Pairing of 22 active neutrons in the orbits above ⁵⁶Ni: quasi-spin bounds

Above a frozen core, the model keeps five levels (p3/2, f5/2, p1/2, g9/2, d5/2) at ε = 0, 0.8, 1.1, 3.5, 6 MeV, with room for 2, 3, 1, 5, 3 time-reversed pairs. Of the 22 neutrons, one in f5/2 and one in d5/2 stay unpaired (seniority 2), and their fixed energy 6.8 is left out. With p_j pairs in level j, and S₊ = Σ S_j₊ creating a pair in any state,
H = 1.6 p₂ + 2.2 p₃ + 7 p₄ + 12 p₅ − G S₊S₋, G = 0.25 MeV.
Bound the lowest energy E in this sector.

Bounds are rounded outwards (lower ones down, upper ones up), and the terms that go into them to the safe side. Gaps come from the printed numbers, unless stated otherwise.

Blocking leaves Ω = 2, 2, 1, 5, 2 places for 10 pairs. The levels are quasi-spins 1, 1, 1/2, 5/2, 1, with S_j₊S_j₋ = p_j(Ω_j − p_j + 1). The Fermi sea p = (2, 2, 1, 5, 0) gives E ≤ 40.4 − 0.25·(2·1 + 2·1 + 1·1 + 5·1) = 37.9. The total quasi-spin is ≤ 6, so its Casimir gives S₊S₋ ≤ 10·3 = 30 and E ≥ 40.4 − 0.25·30 = 32.9. The state φ that attains 30 fills each level to 5/6, and has energy (5/6)·64.4 − 7.5 ≤ 46.1667.

Barta. No off-diagonal element of H is positive, so E is at least the least local energy Hψ/ψ of any ψ > 0. With the amplitude Π x_j^p_j on each placement of the 10 pairs, Hψ/ψ = Σ 2ε_j p_j − G[10 + (Σ p_j/x_j)(Σ (Ω_j − p_j) x_j)]. For x = 1, 0.874, 0.827, 0.451, 0.0582, the five lowest of the 14 fillings p and the highest are
(2, 2, 1, 3, 2): 50.4 − 0.25·(10 + 46.51367·0.902) ≥ 37.4111
(2, 2, 1, 5, 0): 40.4 − 0.25·(10 + 16.584·0.1164) ≥ 37.4174
(0, 2, 1, 5, 2): 64.4 − 0.25·(10 + 48.94826·2) ≥ 37.4258
(2, 1, 0, 5, 2): 60.6 − 0.25·(10 + 48.59491·1.701) ≥ 37.4350
(1, 1, 1, 5, 2): 62.8 − 0.25·(10 + 48.8041·1.874) ≥ 37.4352
(1, 2, 1, 5, 1): 52.4 − 0.25·(10 + 32.76613·1.0582) ≥ 41.2317
So E ≥ 37.4111.

Two-level pieces. Write H as a sum of four pieces, each with one step of the spectrum and a share of G, so that E is at least the sum of their minima. With q pairs above level k, a piece is tridiagonal in q, for two quasi-spins that Perron–Frobenius makes maximal.
k | piece | quasi-spins | q | lowest ≥
1 | 1.6 q − 0.00025 S₊S₋ | 1, 5 | 8 to 10 | 12.79349
2 | 0.6 q − 0.00025 S₊S₋ | 2, 4 | 6 to 8 | 3.59449
3 | 4.8 q − 0.00025 S₊S₋ | 5/2, 7/2 | 5 to 7 | 23.99499
4 | 5 q − 0.24925 S₊S₋ | 5, 1 | 0 to 2 | −2.96418
Piece 1 has diagonal (12.7935, 14.395, 15.9975) and off-diagonal −0.00025·(6, √20). Shifted by −12.79349, its pivots are 1.00×10⁻⁵, 1.38, 3.2 > 0.
Piece 2 has diagonal (3.5945, 4.195, 4.7965) and off-diagonal −0.00025·(√56, √48). Shifted by −3.59449, its pivots are 1.00×10⁻⁵, 0.251, 1.2 > 0.
Piece 3 has diagonal (23.995, 28.795, 33.596) and off-diagonal −0.00025·(√60, √56). Shifted by −23.99499, its pivots are 1.00×10⁻⁵, 4.43, 9.6 > 0.
Summing all four, E ≥ 37.4187.

Pair vibrations (RPA). Close the lowest four levels, with ten pairs and energy 40.4. Let b = S_j₋/√Ω_j above and S_j₊/√Ω_j below. Then b†b is at most the number of excitations and [b, b†] ≤ 1, so Bogoliubov's sum of squares for true bosons, if stable, still bounds H from below. The modes solve
2/z + 2/(z − 1.6) + 1/(z − 2.2) + 5/(z − 7) + 2/(12 − z) = 1/0.25.
At z = 8.8425 the left side is at most 0.226181 + 0.276148 + 0.150546 + 2.713705 + 0.633413 < 1/0.25, so this chemical potential is stable, and the roots below that are ≤ 0.30113, 1.88853, 2.64271 and 8.8425. Their shifts from the closed levels give the zero-point energy, so E ≥ 40.4 − (0.30113 − 0) − (1.88853 − 1.6) − (2.64271 − 2.2) − (8.8425 − 7) ≥ 37.5251.

Cauchy–Schwarz. Here the hole ordering S₊S₋ = S₋S₊ + 8 does better. With weights w = 0.04167, 0.04808, 0.02551, 0.25, 0.63474 of sum 1, S₋S₊ ≤ Σ S_j₋S_j₊/w_j, so H ≥ Σ f_j(p_j) − 2 with convex f_j:
f₁ = −(0.25/0.04167)(p + 1)(2 − p), increments 0, 11.9990
f₂ = 1.6 p − (0.25/0.04808)(p + 1)(2 − p), increments 1.6000, 11.9993
f₃ = 2.2 p − (0.25/0.02551)(p + 1)(1 − p), increments 12.0001
f₄ = 7 p − (0.25/0.25)(p + 1)(5 − p), increments 4.0000, 6.0000, 8.0000, 10.0000, 12.0000
f₅ = 12 p − (0.25/0.63474)(p + 1)(2 − p), increments 12.0000, 12.7877
The 10 smallest increments end at 12.0000 (next: 12.0001) and give p = (2, 2, 0, 5, 1), so E ≥ 0 + 3.2 − 9.80008 + 35 + 11.21227 − 2 ≥ 37.61219.

The projected BCS state (S₁₊ + 0.87 S₂₊ + 0.82 S₃₊ + 0.42 S₄₊ + 0.033 S₅₊)¹⁰|blocked⟩/10! has a squared norm of about 7.08×10⁻⁵, the t¹⁰ coefficient of (1 + t)² (1 + 0.7569 t)² (1 + 0.6724 t) (1 + 0.1764 t)⁵ (1 + 0.001089 t)². It has ⟨p⟩ ≈ 2.00, 1.99, 0.997, 4.94, 0.0709 and, from unrounded values, Σ 2ε_j⟨p_j⟩ ≤ 40.82762 and ⟨S₊S₋⟩ ≥ 12.830744, so E ≤ 40.82762 − 0.25·12.830744 ≤ 37.61994. Barta's least and greatest local energies Hψ/ψ for a converged ψ > 0 (14 components, 10 ms) give 37.61726 ≤ E ≤ 37.61727, with ⟨p⟩ ≈ 2.00, 1.99, 0.997, 4.94, 0.0707. That upper bound is a gain of 0.28273 MeV on the sea, of which this projected state misses 0.94%.

The column G = 0.25 gives the gap from each lower bound above to 37.61727, as a share of that gain. The other two use their own gains, and retuned, unrounded bounds.
method | G = 0.0625 | G = 0.25 | G = 1 | time
Casimir | 9855% | 1668% | 115% | <1 ms
Barta | 95% | 73% | 3.4% | 50 ms
two-level pieces | 43% | 70% | 13% | 0.1 s
bosons | 2.6% | 33% | 25% | 0.1 s
Cauchy–Schwarz | 0.034% | 1.8% | 25% | 70 ms